Closed-walk bounds for the Γ-matrix Kitaev model on a modulated square lattice, K = (2, 1, 3, 1)

Spins 3/2, each with five anticommuting Hermitian matrices Γ that square to 1, sit on an infinite square lattice with a periodic pattern of couplings. Its 2D cell has seven sites (A1, A2, B1, B2, C1, C2, D), and B2(1,0) is B2 shifted by (1,0) cells. Each cell's 14 bonds form four symmetry classes:
class 1, K₁ = 2: A1–B2, A1–B2(1,0), A2–B1, A2–B1(1,0) (making chains)
class 2, K₂ = 1: A1–C1, A1–C1(1,0), A2–C2, A2–C2(−1,0) (making chains)
class 3, K₃ = 3: C1–C2, C1–C2(−1,0) (making chains)
class 4, K₄ = 1: B1–D, B1–D(−1,0), B2–D(0,−1), B2–D(1,−1) (making one-dimensional strands)
A site uses a different Γ for each of its bonds in H = Σ K ΓᵢΓⱼ. Bound the ground-state energy per site, e, without assuming a flux sector.

Bounds are rounded outwards (lower ones down, upper ones up), and any percentage after “over” down. Gaps come from the printed bounds.

Kitaev's mapping turns H into free Majorana fermions with conserved bond signs uᵢⱼ = −uⱼᵢ = ±1. For the best signs, e = −⟨|ε|⟩/2, averaged over the eigenvalues ε of Mᵢⱼ = iKuᵢⱼ. Row sums show |ε| ≤ 8. The moments μₙ = ⟨εⁿ⟩ count closed walks, and odd loops cancel against their reverses. Let w₁, w₂, w₃, w₄ be the mean product of iu around these loops, from −1 (π flux) to 1:
w₁: A1–C1–C2–C1(1,0), two squares a cell
w₂: A2–B1–D–B1(1,0), two squares a cell
w₃: A2–C2–A2(1,0)–B1(1,0), two squares a cell
w₄: B1–D–B2(−1,1)–D(−1,0), one square a cell
With ΣK² = 10 at A1, 10 at B1, 20 at C1 and 4 at D,
  μ₂ = 12
  μ₄ = 1964/7 + (144/7)w₁ + (64/7)w₂ + (64/7)w₃ + (8/7)w₄
  μ₆ = 8280 + (10800/7)w₁ + (2304/7)w₂ + (3840/7)w₃ + (288/7)w₄ + (2328/7)v
where −1 ≤ v ≤ 1 averages the 14 further loops a cell that 6 steps can trace.

Cauchy–Schwarz gives e ≥ −√μ₂/2 ≥ −1.7321. An even polynomial that touches t = |ε| from above at 5/2 and 11/2 uses more:
  940775 + 242124t² − 5552t⁴ + 64t⁶ − 901120t = (2t − 5)²(2t − 11)²(311 + 64t + 4t²) ≥ 0.
Averaging gives 901120⟨|ε|⟩ ≤ 19729153/7 − (108288/7)w₁ − 29696w₂ − (109568/7)w₃ − 3712w₄ + (148992/7)v, which is at most 20329857/7, at w₁ = −1, w₂ = −1, w₃ = −1, w₄ = −1 and v = 1. So e ≥ −20329857/12615680 > −1.6115.

For a trial sector, take u = 1 along each bond as listed, but −1 on A1–C1, A2–C2(−1,0), B1–D, B2–D(1,−1), A1(0,1)–B2(0,1), A2(0,1)–B1(0,1) and C1(0,1)–C2(0,1), repeated by (1,0) and (1,−2). Then w₁ = −1, w₂ = −1, w₃ = −1 and w₄ = −1, and this sector has μ₄ = 1684/7 and μ₆ = 43056/7. Hölder's inequality gives e ≤ −√(μ₂³/μ₄)/2 ≤ −1.3400, and polynomials under |ε| of degree 8 and 60 give −1.4974 and −1.5607. An uncertified band sum is −1.5628.

Any even polynomial above |ε| on [0, 8] bounds e from below once every loop is given its worst flux. A linear program picks one of each degree, and Sturm's theorem checks it. The last two columns describe the uncertified optimum, and like the gap they use the loop relations.
degree | loop types | e ≥ | with loop relations | relative gap to −1.5607 | touches at t | w₁, w₂, w₃, w₄
2 | 0 | −1.7321 | −1.7321 | 11% | 3.5 | –
4 | 4 | −1.6755 | −1.6755 | 7.4% | 3.2, 8.0 | −1, −1, −1, −1
6 | 8 | −1.6107 | −1.6107 | 3.2% | 2.4, 5.3 | −1, −1, −1, −1
8 | 35 | −1.6066 | −1.6036 | 2.7% | 2.3, 5.1, 8.0 | −1, −1, −1, −1
10 | 112 | −1.5974 | −1.5846 | 1.5% | 1.7, 3.8, 5.8 | −1, −1, −1, −1
The 3446 loop relations at degree 10 are among the linear inequalities that follow when two loops' signs fix that of a third.

The best lower bound is the table's entry for degree 10 with loop relations, from a separate polynomial that isn't printed. So −1.5846 ≤ e ≤ −1.5607. At degree 10 with the loop relations, w₁ ≥ 0.04 would force e ≥ −1.5606, so over 48% of those squares have π flux; and w₂ ≥ −0.13 would force e ≥ −1.5606, so over 56% of those squares have π flux; and w₃ ≥ 0.09 would force e ≥ −1.5605, so over 45% of those squares have π flux. The 0.0239 between the bounds is too wide for this energy argument to fix the sign of w₁ or w₃. Only w₁, w₂ and w₃ were tested in this way.